A local energy with a node for a cosh-type well on the line

(a) A particle on the line has H = −d²/dx² + V with V = 2 cosh⁴x + 2 sech²x − 2 sech⁴x (ħ²/2m = 1). E₀ < E₁ < … are its levels among even states. Bound the excited level E₁.
(b) As in (a), with V = 4 cosh⁴x + 2 sech²x − 2 sech⁴x.

Bounds are rounded outwards (lower ones down, upper ones up). Gaps and percentages come from the rounded numbers as printed.

(a) Put y = sech²x ∈ (0, 1], so that y′ = −2y tanh x, tanh²x = 1 − y and V = 2/y² + 2y − 2y².

Let ξ = P exp(−∫W dx) have one node in x > 0. States that vanish at ξ's node form a subspace of codimension one, on which Barta's argument works on each side, so E₁ ≥ inf U with U = Hξ/ξ = V + W′ − W² + (2WP′ − P″)/P. W is chosen to cancel the pole, and primes mean d/dx.

Take P = y − 21/25 and W = (273/(200y)) tanh x. Then
  2WP′ − P″ = −273/50 + 73y/50 + 6y² = (13/2 + 6y)(y − 21/25)
  V + W′ − W² = 5471/(40000y²) + 183729/(40000y) − 273/200 + 2y − 2y²
  U = 5471/(40000y²) + 183729/(40000y) + 1027/200 + 8y − 2y²
  y²(U − 63/4) = 5471/40000 + 183729y/40000 − 2123y²/200 + 8y³ − 2y⁴ = (1 − y)[2y(y − 3/2)² + 871/40000 + 23y/200] + 23/200 ≥ 0
so E₁ ≥ 63/4 = 15.75.

Take P = y − 13/15 and W = (247/(180y) + 2/3) tanh x. Then
  2WP′ − P″ = −247/45 − 53y/45 + 26y²/3 = (19/3 + 26y/3)(y − 13/15)
  V + W′ − W² = 3791/(32400y²) + 90649/(32400y) + 7/540 + 28y/9 − 2y²
  U = 3791/(32400y²) + 90649/(32400y) + 3427/540 + 106y/9 − 2y²
  y²(U − 141/8) = 3791/32400 + 90649y/32400 − 12181y²/1080 + 106y³/9 − 2y⁴ = y(y − 7/12)²(85/9 − 2y) + (227/540)(y − 1/2)² + 193/16200 + y/225 ≥ 0
so E₁ ≥ 141/8 > 17.62.

Upper bound. The eigenvalues of H on any two-dimensional subspace, its Ritz values, lie above E₀ and E₁ in turn. Take φ = sech⁴x and the orthogonal χ = (y − 8/9)φ. Matrix elements are taken as (g, Hh) = ∫(g′h′ + Vgh). Averaging over the normalized φ², ⟨yⁿ⁺¹⟩/⟨yⁿ⟩ = 2(n + 4)/(2n + 9), so ⟨1/y²⟩ = 35/24, ⟨1/y⟩ = 7/6, ⟨y⟩ = 8/9, ⟨y²⟩ = 80/99, ⟨y³⟩ = 320/429 and ⟨y⁴⟩ = 896/1287. Then
  (φ, Hφ) = ⟨2/y² + 16 − 14y − 2y²⟩ = 35/12 + 16 − 112/9 − 160/99 = 641/132
  (φ, Hχ) = ⟨−16/(9y²) + 2/y − 128/9 + 328y/9 − 182y²/9 − 2y³⟩ = −70/27 + 7/3 − 128/9 + 2624/81 − 14560/891 − 640/429 = 311/3861
  (χ, Hχ) = ⟨128/(81y²) − 32/(9y) + 1186/81 − 4352y/81 + 5956y²/81 − 274y³/9 − 2y⁴⟩ = 560/243 − 112/27 + 1186/81 − 34816/729 + 476480/8019 − 87680/3861 − 1792/1287 = 12410/34749
  ‖χ‖² = ⟨64/81 − 16y/9 + y²⟩ = 64/81 − 128/81 + 80/99 = 16/891
The Ritz values solve (E − 641/132)(E − 6205/312) = 96721/267696, so E₀ ≤ 28307/2288 − √((51589/6864)² + 96721/267696) < 4.84 and E₁ ≤ 28307/2288 + √((51589/6864)² + 96721/267696) < 19.92.

So 17.62 ≤ E₁ ≤ 19.92, a gap of 17% of the spacing E₁ − E₀ (13.7). Numerically (uncertified) E₁ ≈ 18.432. On the same scale the lower bounds 15.75 and 17.62 miss it by 20% and 5.9%, and the upper by 11%.

(b) Put y = sech²x ∈ (0, 1], so that y′ = −2y tanh x, tanh²x = 1 − y and V = 4/y² + 2y − 2y².

Take P = y − 13/15 and W = (39/(20y)) tanh x. Then
  2WP′ − P″ = −39/5 + 19y/5 + 6y² = (9 + 6y)(y − 13/15)
  V + W′ − W² = 79/(400y²) + 3081/(400y) − 39/20 + 2y − 2y²
  U = 79/(400y²) + 3081/(400y) + 141/20 + 8y − 2y²
  y²(U − 419/20) = 79/400 + 3081y/400 − 139y²/10 + 8y³ − 2y⁴ = (1 − y)[2y(y − 3/2)² + 79/400 + 17y/5] ≥ 0
so E₁ ≥ 419/20 > 20.9.

Upper bound. Take φ = sech⁵x and the orthogonal χ = (y − 10/11)φ. Averaging over the normalized φ², ⟨yⁿ⁺¹⟩/⟨yⁿ⟩ = 2(n + 5)/(2n + 11), so ⟨1/y²⟩ = 21/16, ⟨1/y⟩ = 9/8, ⟨y⟩ = 10/11, ⟨y²⟩ = 120/143, ⟨y³⟩ = 112/143 and ⟨y⁴⟩ = 1792/2431. Then
  (φ, Hφ) = ⟨4/y² + 25 − 23y − 2y²⟩ = 21/4 + 25 − 230/11 − 240/143 = 4383/572
  (φ, Hχ) = ⟨−40/(11y²) + 4/y − 250/11 + 615y/11 − 343y²/11 − 2y³⟩ = −105/22 + 9/2 − 250/11 + 6150/121 − 41160/1573 − 224/143 = 147/1573
  (χ, Hχ) = ⟨400/(121y²) − 80/(11y) + 2984/121 − 10000y/121 + 12989y²/121 − 477y³/11 − 2y⁴⟩ = 525/121 − 90/11 + 2984/121 − 100000/1331 + 1558680/17303 − 53424/1573 − 3584/2431 = 97297/294151
  ‖χ‖² = ⟨100/121 − 20y/11 + y²⟩ = 100/121 − 200/121 + 120/143 = 20/1573
The Ritz values solve (E − 4383/572)(E − 97297/3740) = 21609/31460, so E₀ ≤ 18607/1105 − √((446153/48620)² + 21609/31460) < 7.7 and E₁ ≤ 18607/1105 + √((446153/48620)² + 21609/31460) < 26.1.

So 20.9 ≤ E₁ ≤ 26.1, a gap of 30% of the spacing E₁ − E₀ (17.4). Numerically (uncertified) E₁ ≈ 24.93. On the same scale the lower bound misses it by 23%, and the upper by 6.7%.